Contact forces on a line: energy bounds for ABCD with masses 2 : 2 : 3 : 2

Particles on a continuous line, at zero total momentum, have H = Σpᵢ²/2mᵢ − Σgᵢⱼ δ(xᵢ − xⱼ), with ħ = 1, masses m_A = 2, m_B = 2, m_C = 3 and m_D = 2, and couplings g_AB = 3, g_AC = 0, g_AD = 1, g_BC = 1, g_BD = 1 and g_CD = 2. Bound the bottom E of the spectrum of ABCD, and test its stability.

Bounds given as decimals are rounded outwards (lower ones down, upper ones up), and decimal values of ε down. Percentages come from the printed numbers.

Pairs. If the kinetic energy is shared out as Σaᵢⱼpᵢⱼ², with pᵢⱼ conjugate to xᵢ − xⱼ, each attractive pair contributes at least −g²/4a. With μ the reduced mass, the naive a = 1/(6μ) drops the pairs' overall motion, and Hall and Post's a = (mᵢ + mⱼ)/(2μΣm) does not. Their optimized version also mixes spectators' momenta into each pᵢⱼ (particles are numbered alphabetically). Percentages are gaps to the best upper bound, relative to its size.
The attractive pairs AB, AD, BC, BD and CD get a = (1/6, 1/6, 5/36, 1/6, 5/36) and E ≥ −27/2 − 3/2 − 9/5 − 3/2 − 36/5 = −51/2 (133%), or a = (2/9, 2/9, 25/108, 2/9, 25/108) and E ≥ −81/8 − 9/8 − 27/25 − 9/8 − 108/25 = −711/40 (63%). With p₁₂ = (p₁ − p₂)/2 − (5/64)p₃ − (3/64)p₄, p₁₄ = (p₁ − p₄)/2 + (8/51)p₂ − (13/102)p₃, p₂₃ = (p₂ − p₃)/2 + (10/47)p₁ − (9/94)p₄, p₂₄ = (p₂ − p₄)/2 + (19/96)p₁ − (1/12)p₃ and p₃₄ = (p₃ − p₄)/2 − (1/78)p₁ + (1/78)p₂, the shares can be a = (0.4467, 0.1840, 0.1833, 0.1769, 0.3298), rounded down, and E ≥ −12.21 (12%).

Orderings. Cut space into the orderings of the particles, and split each contact's g into shares y and y′ for the two orderings that meet there. In one ordering, give the particles numbers u that step up by y from left to right. Completing the squares |∂ᵢΨ + 2mᵢuᵢΨ|², with Σmu shifted to 0, absorbs those shares and leaves the energy ε = −2[Σmu² − (Σmu)²/Σm], so E ≥ min ε. One choice is y = g/2. Another is Barta's, 2mᵢuᵢ = −∂ᵢ ln ψ for ψ = exp(−Σκᵢⱼ|xᵢ − xⱼ|) with κ = μg, and then ε is ψ's local energy. Mirror images are counted together.
Here κ = 3 (AB), 0 (AC), 1 (AD), 6/5 (BC), 1 (BD) and 12/5 (CD).
ordering | ε for y = g/2 | 2mu from ψ | its ε
ABCD | −19 | −4, 4/5, −6/5, 22/5 | −231/25
ABDC | −199/9 | −4, 4/5, −2/5, 18/5 | −159/25
ACBD | −3 | −4, −18/5, 16/5, 22/5 | −339/25
ACDB | −67/9 | −4, −18/5, 12/5, 26/5 | −359/25
ADBC | −6 | −4, −12/5, 14/5, 18/5 | −239/25
ADCB | −94/9 | −4, −12/5, 6/5, 26/5 | −311/25
BACD | −115/9 | −26/5, 2, −6/5, 22/5 | −321/25
BADC | −199/9 | −26/5, 2, −2/5, 18/5 | −249/25
BCAD | −2 | −26/5, −6/5, 2, 22/5 | −321/25
BDAC | −3 | −26/5, −12/5, 4, 18/5 | −359/25
CABD | −127/9 | −18/5, −4, 16/5, 22/5 | −339/25
CBAD | −178/9 | −18/5, −14/5, 2, 22/5 | −249/25
Halving is limited by ABDC, where u = (0, 3/2, 2, 3) and E ≥ −2[79/2 − 16²/9] = −199/9 (102%). Barta's choice is limited by ACDB, and gives E ≥ −359/25 (31%).

Best shares. Maximizing min ε, with y + y′ ≥ g at each contact, is a convex problem, whose solution is rounded here. The last column compares its multipliers with the orderings' probabilities in the best one-term trial state, each rounded so that they add up to 1.
ordering | y | ε | probability
ABCD | 1.371, −0.183, 1.146 | −11.02 | 0.114 / 0.124
ABDC | 1.42, −0.138, 0.854 | −11.01 | 0.103 / 0.130
ACBD | 0.363, 1.183, 0.4 | −11.02 | 0.071 / 0.064
ACDB | 0.279, 1.097, 0.6 | −11.03 | 0.066 / 0.055
ADBC | 0.597, 1.138, 0.139 | −11.03 | 0.073 / 0.075
ADCB | 0.349, 0.903, 0.861 | −11.01 | 0.070 / 0.061
BACD | 1.629, −0.544, 1.169 | −11.01 | 0.113 / 0.109
BADC | 1.58, −0.297, 0.831 | −11.03 | 0.100 / 0.114
BCAD | 1.064, 0.544, 0.651 | −11.02 | 0.065 / 0.063
BDAC | 0.712, 1.297, −0.279 | −11.01 | 0.067 / 0.059
CABD | −0.363, 1.613, 0.288 | −11.02 | 0.079 / 0.069
CBAD | −0.064, 1.387, 0.403 | −11.02 | 0.079 / 0.077
So E ≥ −11.03, and with six decimals in y, E ≥ −11.015 (0.85%, 0.09 s).

Upper bounds. The state exp(−Σ c × gap between neighbours) is continuous if each rate c depends only on the two groups that the gap separates, and an ordering then has weight Π1/c, as does its mirror image.
Barta's ψ has c = 4 (A|BCD), 26/5 (B|ACD), 18/5 (C|ABD), 22/5 (D|ABC), 16/5 (AB|CD), 38/5 (AC|BD) and 32/5 (AD|BC), and the weighted mean of its ε gives E ≤ −10.69. Rates (4.4, 5, 4.1, 4.3, 3.8, 7.3, 6.6) give −10.856, and a sum of six such terms gives −10.922 (4.3 s).

Result. The same method bounds the fragments, whose energies are the break-up thresholds. For the whole cluster, −11.015 ≤ E ≤ −10.922. The thresholds obey E(CD) + E(AB) ≥ −6.900, E(ABD) ≥ −6.440, E(ABC) ≥ −5.308 and E(BCD) ≥ −4.351, and the rest are no lower than the last, so ABCD is stable by at least 4.0.